An acceptor in a spherical valence band under uniaxial strain

The Luttinger parameters are γ₁ = 1 and γ₂ = γ₃ = 0.4. With spin-3/2 matrices J, in effective atomic units, H = p² − 0.4(p·J)² − 0.05J_z² − 1/r. Enclose E, the lowest level with F_z = L_z + J_z = 3/2 and odd parity, in the 3D continuum.

Bounds are rounded outwards (lower ones down, upper ones up), and each ε up to which W ≥ 0 is proved is rounded down. Gaps and percentages come from the printed numbers.

The bands' inverse masses are 0.2 and 1.8. At p = 0 the states J_z = 3/2, 1/2, −1/2, −3/2 have energies −0.1125, −0.0125, −0.0125 and −0.1125, so the lowest edge is E₀ = −0.1125. The kinetic energy is ½p·Gp for a 12×12 matrix G, whose symmetric choice has eigenvalues −0.6 (×4), 1.4 (×6) and 3 (×2). The momenta commute, so 0.8iε_abc J_c can be added to G_ab for free, which makes them 0.2 (×10) and 5 (×2).

The kinetic energy is at least 0.1p², and the sector's lowest Coulomb level has n = 2, so E ≥ −1/(2·0.2·2²) − 0.1125 ≥ −0.7375. From above, the trial function r e^(−λr) with nℓ, m, spin = 2p, 0, 3/2 has ⟨H⟩ = 0.34λ² − 0.5λ − 0.1125, and λ = 0.74 gives E ≤ −0.2963.

To prove E ≥ ε, show that H − ε has no negative eigenvalue. For a share t of the kinetic energy, write H − ε = [t(p² + λ²)/2 − 1/r] + W. The bracket is diagonal in the Sturmians, which are Coulomb functions with the common exponent λ and ⟨1/r⟩ = 1. Its entries are tλn − 1, with n = radial nodes + ℓ + 1, so only the first few are negative. W is a sum of squares ‖Xψ‖². Projecting each Xψ on a few Sturmians can only lower it, and leaves a finite matrix (Bazley–Fox).

Now every square is projected on n ≤ N + 1 and ℓ ≤ max ℓ + 1. The upper bound is Rayleigh–Ritz's on n ≤ N, with its own λ, and both are checked in interval arithmetic.
N | max ℓ | functions | λ | t | lower | upper | gap/binding | seconds, given λ
2 | 1 | 2 | 2.3 | 0.198 | −0.658 | −0.42 | 0.45 | 0.04
3 | 2 | 4 | 2.3 | 0.198 | −0.651 | −0.42 | 0.43 | 0.07
4 | 3 | 10 | 2.3 | 0.198 | −0.6479 | −0.6372 | 0.020 | 0.07
6 | 5 | 26 | 2.3 | 0.198 | −0.64733 | −0.6458 | 0.0029 | 0.06
8 | 6 | 46 | 2.3 | 0.198 | −0.647210 | −0.64697 | 4.5e-4 | 0.06
11 | 7 | 92 | 2.3 | 0.198 | −0.647166 | −0.647105 | 1.1e-4 | 0.1
15 | 8 | 148 | 2.3 | 0.198 | −0.6471523 | −0.6471410 | 2.1e-5 | 0.1
21 | 9 | 280 | 2.3 | 0.198 | −0.6471486 | −0.64714708 | 2.8e-6 | 0.3
29 | 11 | 496 | 2.3 | 0.198 | −0.64714774 | −0.64714745 | 5.4e-7 | 0.8
The binding energy obeys 0.53464745 ≤ E₀ − E ≤ 0.53464774, and relative gaps use its lower end. The earlier lower bound falls short of the best upper one by 17% (heaviest mass).

At N = 15 and ε = −0.6471523, W = ½p·(G − 0.198)p + diag(0.0109423, 0.1109423, 0.1109423, 0.0109423).

Keeping only the lowest angular momenta, at N = 15 and the same λ, with t searched afresh:
max ℓ | its weight in ψ at N = 29 (uncertified) | lower | upper
1 | 0.9255 | −0.653 | −0.42
3 | 0.0744 | −0.6471554 | −0.647071
5 | 3.7e-5 | −0.6471523 | −0.6471410

At N = 15 and λ = 2.3, a small t leaves more Sturmians with tλn < 1, and a large t makes W ≥ 0 fail sooner:
t | 1/(tλ) | W ≥ 0 is proved up to ε = | lower
0.02 | 21.7 | −0.1654 | none found
0.05 | 8.70 | −0.2448 | −0.647245
0.1 | 4.35 | −0.3770 | −0.647198
0.19 | 2.29 | −0.6151 | −0.6471550
0.198 | 2.20 | −0.6363 | −0.6471523

The best Ritz function's moments (uncertified), with the first trial's in brackets, are ⟨1/r⟩ ≈ 1.14 (0.370), ⟨r⟩ ≈ 1.13 (3.38), ⟨p²⟩ ≈ 5.60 (0.548), ⟨J_z⟩ ≈ 1.06 (1.50) and ⟨J_z²⟩ ≈ 1.59 (2.25).

Other levels, bounded the same way:
sector | level | lower | upper | level − E ≥ | ≤
F_z = 3/2, even | 1 | −1.37945 | −1.37931 | −0.73231 | −0.73216
F_z = 1/2, even | 1 | −1.32716 | −1.32694 | −0.68002 | −0.67979
F_z = 1/2, odd | 1 | −0.62541 | −0.62539 | 0.02173 | 0.02176

The sector's lowest level of H + gJ_z² is concave in g, and its slope is the mean ⟨J_z²⟩. So the chords between lower bounds at ±g and E ≤ −0.64714745 enclose that mean.
g | lower at g | lower at −g | mean ≥ | ≤
0.01 | −0.63141766 | −0.66312753 | 1.572 | 1.599
0.002 | −0.64398146 | −0.65032413 | 1.5829 | 1.5884
0.0002 | −0.64683066 | −0.64746505 | 1.5839 | 1.5880